Casimir bounds for spins 5/2 on a Möbius ladder with 6 rungs

All 12 sites have spin s = 5/2. H = Σ J Sᵢ·Sⱼ over 18 bonds:
J = 1 on the path 1–2–…–12, 1–7, 1–12, 2–8, 3–9, 4–10, 5–11, 6–12
Bound E₀, the lowest of its 2.2×10⁹ energies, by splitting H into solvable pieces.

Bounds, including those in the coupled state's steps, are rounded outwards (lower ones down, upper ones up). Gaps, the slack and its shares come from the printed numbers.

If H is a sum of pieces, E₀ is at least the sum of their lowest eigenvalues. S(A) sums the spins on the sites A, so S(A)² = Σ s(s+1) + 2Σ Sᵢ·Sⱼ. Two such spins of sizes a and b, coupled to c (written a ⊗ b → c), have S(A)·S(B) = [c(c+1) − a(a+1) − b(b+1)]/2. Images are under the 24 symmetries generated by (1 2)(3 12)(4 11)(5 10)(6 9)(7 8) and (1 12 11 10 9 8 7 6 5 4 3 2).

Minimizing each bond, E₀ ≥ −18×(5/2)×(5/2 + 1) = −157.5. That would need S₁·S(2,7,12) = −3×8.75 = −26.25, below its minimum −21.25.

A star is a site with some of its neighbours. A linear program shares the couplings among stars:
  0.5 S₁·S(2,7,12) ≥ −0.5×(5/2)×(15/2 + 1) = −10.625 [12 images]
Pairs in several pieces get their full J: 2×0.5 = 1 on 1–2, 1–7 (and pairs equivalent by symmetry). So E₀ ≥ −12×10.625 = −127.5. Bicliques such as S(1,6)·S(7,12) gain nothing.

S(A)², S(B)² and S(A)·S(B) commute, so mixed pieces are solvable too, bonded or not:
  −(1/500) S₁·S(3,6,7,8,9) + (1/1000) S(3,6,7,8,9)² is least at 5/2 ⊗ 5/2 → 5: −(1/500)×(25/4) + (1/1000)×(35/4) = −3/800 [24 images]
  −(1/500) S(1,2)·S(3,6,9,12) + (1/1000) S(3,6,9,12)² is least at 5 ⊗ 5 → 10: −(1/500)×25 + (1/1000)×30 = −1/50 [12 images]
  −(1/50) S(1,2,5)·S(3,4,12) + (11/1000) S(1,2,5)² + (11/1000) S(3,4,12)² is least at 1/2 ⊗ 1/2 → 1: −(1/50)×(1/4) + (11/1000)×(3/4) + (11/1000)×(3/4) = 23/2000 [12 images]
  −(1/50) S(1,2)·S(3,4,9) + (9/500) S(1,2)² + (1/250) S(3,4,9)² is least at 0 ⊗ 1/2 → 1/2: −(1/50)×0 + (9/500)×0 + (1/250)×(3/4) = 3/1000 [24 images]
  (12/25) S₁·S(2,7,12) + (2/25) S(2,7,12)² is least at 5/2 ⊗ 15/2 → 5: (12/25)×(−85/4) + (2/25)×(255/4) = −51/10 [12 images]
  −(67/250) S₁·S₆ ≥ −(67/250)×(5/2)×(5/2) = −67/40 [12 images]
Pairs in several pieces get their full J: 2×12/25 + 2×9/250 + 2×11/500 + 2×1/125 + 6×1/500 − 2×1/500 − 5×1/50 = 1 on 1–2; 4/25 + 4×1/500 − 4×1/500 − 8×1/50 = 0 on 1–3; 2×11/500 + 8×1/500 − 3×1/50 = 0 on 1–4; 2×11/500 + 2×1/500 − 4×1/500 − 2×1/50 = 0 on 1–5; 2×4/25 + 2×1/125 + 2×1/500 − 6×1/500 − 3×1/50 − 67/250 = 0 on 1–6; 2×12/25 + 4×1/125 + 8×1/500 − 4×1/500 = 1 on 1–7 (and pairs equivalent by symmetry). Subtract the squares' s(s+1) terms, (624/125)×(35/4) = 1092/25. So E₀ ≥ −24×3/800 − 12×1/50 + 12×23/2000 + 24×3/1000 − 12×51/10 − 12×67/40 − 1092/25 = −1251/10.

Any state's mean energy bounds E₀ from above. A collinear state with 2, 4, 6, 7, 9, 11 down frustrates 1–12, 6–7 and gives −16×6.25 + 2×6.25 = −87.5. In a coupled state Sᵢ acts as gᵢS(A) (projection theorem), with g = 1 at first. Joining A to B adds the energy K times the product S(A)·S(B), where K = Σ J gᵢgⱼ over the bonds between them:
  Align S(1,8) to 5: g = 1/2.
  Align S(2,9) to 5: g = 1/2.
  Align S(3,10) to 5: g = 1/2.
  Align S(6,11) to 5: g = 1/2.
  Align S(7,12) to 5: g = 1/2.
  S(3,10) with S₄, 5 ⊗ 5/2 → 5/2: product (8.75 − 30 − 8.75)/2 = −15, K = 2×1×(1/2) = 1, energy −15; g scales by (30 − 15)/8.75 = 12/7 and −5/7.
  S₅ with S(6,11), 5/2 ⊗ 5 → 5/2: product (8.75 − 8.75 − 30)/2 = −15, K = 2×1×(1/2) = 1, energy −15; g scales by (8.75 − 15)/8.75 = −5/7 and 12/7.
  S(5,6,11) with S(7,12), 5/2 ⊗ 5 → 5/2: product (8.75 − 8.75 − 30)/2 = −15, K = 3×1×(1/2)×(6/7) = 9/7, energy −135/7; g scales by (8.75 − 15)/8.75 = −5/7 and 12/7.
  S(1,8) with S(5,6,7,11,12), 5 ⊗ 5/2 → 5/2: product (8.75 − 30 − 8.75)/2 = −15, K = 3×1×(1/2)×(6/7) = 9/7, energy −135/7; g scales by (30 − 15)/8.75 = 12/7 and −5/7.
  S(1,5,6,7,8,11,12) with S(3,4,10), 5/2 ⊗ 5/2 → 5: product (30 − 8.75 − 8.75)/2 = 6.25, K = 1×(−5/7)×(−125/343) + 1×(150/343)×(6/7) = 1525/2401, energy < 3.97; g scales by 1/2 and 1/2.
  S(1,3…8,10,11,12) with S(2,9), 5 ⊗ 5 → 0: product (0 − 30 − 30)/2 = −30, K = 6×1×(3/7)×(1/2) = 9/7, energy −270/7.
So E₀ ≤ −2×15 − 2×135/7 + 3.97 − 270/7 < −103.17, with S = 0.

method | certified E₀ | relative gap to −115.55
18 bonds | ≥ −157.50 | 36%
+ 48 stars | ≥ −127.50 | 10%
+ 6 bicliques | ≥ −127.50 | 10%
96 pieces as above | ≥ −125.10 | 8.3%
best mixed pieces found on pairs, ≤ 6 connected sites, stars or bicliques (<0.1 s) | ≥ −124.57 | 7.8%
SDP, ⟨O†O⟩ ≥ 0 for O linear in the spins (6 moments, <0.1 s) | ≥ −143.44 | 24%
SDP, O quadratic (126 moments, 0.2 s) | ≥ −116.80 | 1.1%
collinear | ≤ −87.50 | 24%
coupled | ≤ −103.17 | 11%
matrix-product state (80 multiplets kept, S = 0, 2 s) | ≤ −115.55 | 0

Uncertified ⟨Sᵢ·Sⱼ⟩, averaged over images, in the matrix-product state (coupled state in brackets): −6.08 (−5.20) on 1–2, −7.11 (−6.79) on 1–7. The last split's slack, −115.55 + 125.1 = 9.55, divides among its pieces by how far their means in that state (from unrounded correlations) exceed their minima:
piece | mean | minimum | share with images
−0.268 S₁·S₆ | −1.417 | −1.675 | 32%
−0.02 S(1,2,5)·S(3,4,12) + 0.011 S(1,2,5)² + 0.011 S(3,4,12)² | 0.20 | 0.0115 | 24%
−0.02 S(1,2)·S(3,4,9) + 0.018 S(1,2)² + 0.004 S(3,4,9)² | 0.095 | 0.003 | 23%
0.48 S₁·S(2,7,12) + 0.08 S(2,7,12)² | −4.977 | −5.1 | 15%
−0.002 S(1,2)·S(3,6,9,12) + 0.001 S(3,6,9,12)² | 0.010 | −0.02 | 4%
−0.002 S₁·S(3,6,7,8,9) + 0.001 S(3,6,7,8,9)² | 0.003 | −3/800 | 2%